34 particles with the screened vortex repulsion K₀(2r) in a periodic 2D cell

34 identical classical particles lie in a periodic cell of area 34, which is a 1 : √2 rectangle. They and their images interact by v(r) = K₀(2r). Enclose e₀, the least value of the energy per particle e.

Bounds, including those on the frustration, are rounded outwards (lower ones down, upper ones up). Gaps come from the printed bounds.

The edges are 4.903, 6.934, and the wave exp(2πik·x) with indices (n₁ n₂) has k² = q/48.083, where q = 2n₁² + n₂². Take Ewald's split v = s + w with s = ∫ exp(−τr²) exp(−1/τ) dτ/(2τ) over τ > π, and let a hat denote the Fourier transform. Then e = b + ½ Σ s(r) + ½ Σ m ŵ(k). The first sum is over a particle's partners and images, averaged over particles, and the second over k ≠ 0, with m = |Σ exp(2πik·x)|²/1156. The constant is b = [ŵ(0) − w(0)]/2 = 0.355735. Both sums are nonnegative, so e₀ ≥ 0.3557.

A Bravais lattice fits if its reciprocal basis has integer indices with determinant ±34. The best found are:
basis | q | first three r (partners) | ½ Σ s | ½ Σ m ŵ | e, at most
(1 7) (5 1) | 51, 51 | 1.03 (4), 1.189 (2), 1.682 (2) | 0.00746 | 0.00802 | 0.37122
(2 6) (4 −5) | 44, 57 | 0.957 (2), 1.089 (2), 1.232 (2) | 0.00853 | 0.00921 | 0.37348
(3 5) (5 −3) | 43, 59 | 0.946 (2), 1.108 (2), 1.224 (2) | 0.00880 | 0.00951 | 0.37405
(2 −6) (5 2) | 44, 54 | 0.957 (2), 1.06 (2), 1.306 (2) | 0.00882 | 0.00953 | 0.37409
None of 304 numerical descents beats the first.

Following Delsarte and Yudin, move a function g(x) = Σ g_k cos(2πk·x)/34 from the first sum to the second. Both stay nonnegative if g lies below s summed over images and g_k ≥ −ŵ(k), and the bound rises by [g₀ − g(0)]/2. Linear programs find g, and Taylor bounds on boxes prove the inequality. Gaps are relative to the 0.0155 between b and the upper bound. Unused waves have g_k = 0, so their ½ Σ m ŵ is dropped, which is listed for the best trial on the same scale. The relaxed (dual) optimum can give an unused wave an impossible m ≤ −0.002, and the first with k² < 5.5 is named.
q up to | waves | lower bound | gap | dropped | violated | seconds
16 | 32 | 0.3568 | 93% | 52% | m(2 3) = −0.56 | 0.1
32 | 66 | 0.3610 | 66% | 52% | m(2 5) = −0.40 | 0.2
51 | 116 | 0.36247 | 56% | 5.8% | m(5 4) = −0.0078 | 0.3
107 | 238 | 0.36995 | 8.2% | under 0.1% | m(2 10) = −0.25 | 0.6
153 | 348 | 0.37012 | 7.1% | under 0.1% | m(9 0) = −0.0045 | 1.1
242 | 532 | 0.37012 | 7.1% | under 0.1% | m(3 15) = −0.069 | 1.9
So 0.37012 ≤ e₀ ≤ 0.37122.

Some waves of the best certificate, with m averaged over those related by symmetry (uncertified; 0 means zero within the solvers' tolerance):
indices | number | q | k | ŵ | ŵ + g_k | m, relaxed | m, trial
(0 1) | 2 | 1 | 0.144 | 0.888 | 0.902 | 0 | 0
(1 0) | 2 | 2 | 0.204 | 0.711 | 0.723 | 0 | 0
(1 1) | 4 | 3 | 0.250 | 0.581 | 0.591 | 0 | 0
(4 3) | 4 | 41 | 0.923 | 0.00833 | 0.00245 | 0 | 0
(3 5) | 4 | 43 | 0.946 | 0.00700 | 0.00175 | 0 | 0
(2 6) | 4 | 44 | 0.957 | 0.00643 | 0.0015 | 0 | 0
(4 4) | 4 | 48 | 0.999 | 0.00457 | 0.00040 | 0 | 0
(0 7) | 2 | 49 | 1.009 | 0.00421 | 5.9×10⁻⁵ | 0 | 0
(5 0) | 2 | 50 | 1.020 | 0.00387 | 7.7×10⁻⁶ | 0 | 0
(1 7) | 4 | 51 | 1.030 | 0.00356 | 0 | 0.21 | 0.50
(5 1) | 4 | 51 | 1.030 | 0.00356 | 0 | 0.051 | 0.50
(3 6) | 4 | 54 | 1.060 | 0.00278 | 0 | 0.13 | 0
(5 2) | 4 | 54 | 1.060 | 0.00278 | 0 | 0.31 | 0
(2 7) | 4 | 57 | 1.089 | 0.00217 | 0 | 0.18 | 0
(4 5) | 4 | 57 | 1.089 | 0.00217 | 0 | 0.35 | 0
(5 3) | 4 | 59 | 1.108 | 0.00185 | 0 | 0.15 | 0
(0 8) | 2 | 64 | 1.154 | 0.00123 | 0 | 0.17 | 0
(1 8) | 4 | 66 | 1.172 | 0.00105 | 0 | 0.030 | 0
(5 4) | 4 | 66 | 1.172 | 0.00105 | 0.00018 | 0 | 0
(3 7) | 4 | 67 | 1.180 | 0.000972 | 8.8×10⁻⁵ | 0 | 0
(4 6) | 4 | 68 | 1.189 | 0.000898 | 0.00016 | 0 | 0.50
Over all waves, and from unrounded values, the trial's ½ Σ (ŵ + g_k) m is 27% of the gap, with 15% from (4 6), and its pairs' s − g is the rest.

The infinite triangular crystal has e = 0.36994. This cell provably frustrates it, by between 0.00018 and 0.0013 per particle.